Rydberg blockade on a 4×3 array, at detuning Δ = 1

12 atoms sit on a square grid of spacing 1:
  1  2  3
  4  5  6
  7  8  9
 10 11 12
A radius of 2.1 blockades 39 pairs. No such pair may be doubly excited. In units of half the Rabi frequency, H = −Σ σˣᵢ − Δk on the allowed configurations, where k counts excited atoms and Δ = 1. Bound the lowest energy E₀.

Bounds, including those on Hψ/ψ, ⟨k⟩ and the cliques' levels, are rounded outwards (lower ones down, upper ones up). Widths come from the printed bounds.

Keeping the blockade only inside the cliques {1,4,7}, {2}, {3,5,6,9}, {8,10,11,12} enlarges the space, which can only lower the energy. Each clique is then a superatom whose drive grows as √size, with lowest level −(1 + √(1 + 4×4))/2 > −2.562, −(1 + √(1 + 4×3))/2 > −2.303 and −(1 + √(1 + 4×1))/2 > −1.619, so E₀ ≥ −2×2.562 − 2.303 − 1.619 = −9.046.

Off-diagonal elements are ≤ 0, so E₀ ≥ min Hψ/ψ for any ψ > 0 (Barta). The N(k) configurations with k excitations leave at most F(k) atoms free to be excited. Take ψ = 0.64ᵏ. Then Hψ/ψ (last column) is lowest for an excited set that leaves the most free:
k | N | such a set | its free atoms | F | −k/0.64 − k − 0.64F ≥
0 | 1 | {} | {1…12} | 12 | −7.68
1 | 12 | {1} | {6,8…12} | 6 | −6.41
2 | 27 | {1,6} | {10,11} | 2 | −6.41
3 | 8 | {1,6,10} | {} | 0 | −7.69
So this ψ gives E₀ ≥ −7.69. From above, ψ = 0.6ᵏ weights the rows by N×0.36ᵏ ≈ 1, 4.32, 3.50, 0.373. The unrounded weights give ⟨k⟩ ≥ 1.353, so E₀ ≤ −(1 + 2/0.6)⟨k⟩ ≤ −5.86.

Now let ψ be any function of k. Barta gives E₀ ≥ −6.7 if every ratio r(k) = ψ(k+1)/ψ(k) has F(k)r(k) ≤ 6.7 − k − k/r(k−1). Rounding each down:
  r(0) = 6.7/12 → 0.558
  r(1) = (6.7 − 1 − 1/0.558)/6 → 0.651
  r(2) = (6.7 − 2 − 2/0.651)/2 → 0.813
and finally 6.7 − 3 − 3/0.813 ≈ 0.010 ≥ 0. This is a tridiagonal eigenproblem with squared off-diagonals (k+1)F(k) = 12, 12, 6. Rayleigh's upper bound replaces F(k) by its mean (k+1)N(k+1)/N(k), giving 12, 2²×27/12 ≈ 9.00, 3²×8/27 ≈ 2.67.

Or each excited atom brings its own factor:
atoms | neighbours | factor | true occupation ≈
1, 3, 10, 12 | 1: {2,3,4,5,7} | 0.73 | 0.21
2, 11 | 2: {1,3,4,5,6,8} | 0.73 | 0.12
4, 6, 7, 9 | 4: {1,2,5,6,7,8,10} | 0.62 | 0.12
5, 8 | 5: {1,2,3,4,6,7,8,9,11} | 0.25 | 0.02
Of the 48 configurations, none is worse than the first of these three:
  {1,8} excited, none free: −2 − 1/0.73 − 1/0.25 ≥ −7.370
  none excited, all free: −6×0.73 − 4×0.62 − 2×0.25 ≥ −7.360
  {2,9,10} excited, none free: −3 − 2/0.73 − 1/0.62 ≥ −7.353
So E₀ ≥ −7.370, against −7.69 with one factor.

Barta's and Rayleigh's bounds, each optimized separately, with parameters counted after symmetry and widths relative to the 3.10964 that driving provably gains below −3:
  ψ(k), from the two tridiagonal eigenvalues (3 parameters): [−6.6966, −5.9582], 24%
  a factor per excited atom (4 parameters): [−7.3563, −5.9952], 44%
  × a function of k (6 parameters): [−6.4622, −6.0595], 13%
  × a factor per free atom (10 parameters): [−6.1906, −6.1034], 2.8%
  × pair factors at distance 2 in the blockade graph (15 parameters): [−6.10965, −6.10964], <0.001%
  eigenvector (all 48 configurations): [−6.10965, −6.10964]

Eigenvectors also give E₀ ≥ −5.7322 at Δ = 0.75 and −6.5238 at 1.25. By concavity in Δ, the ground state's ⟨k⟩ lies between 4(6.10964 − 5.7322) = 1.50976 and 4(6.5238 − 6.10964) = 1.65664.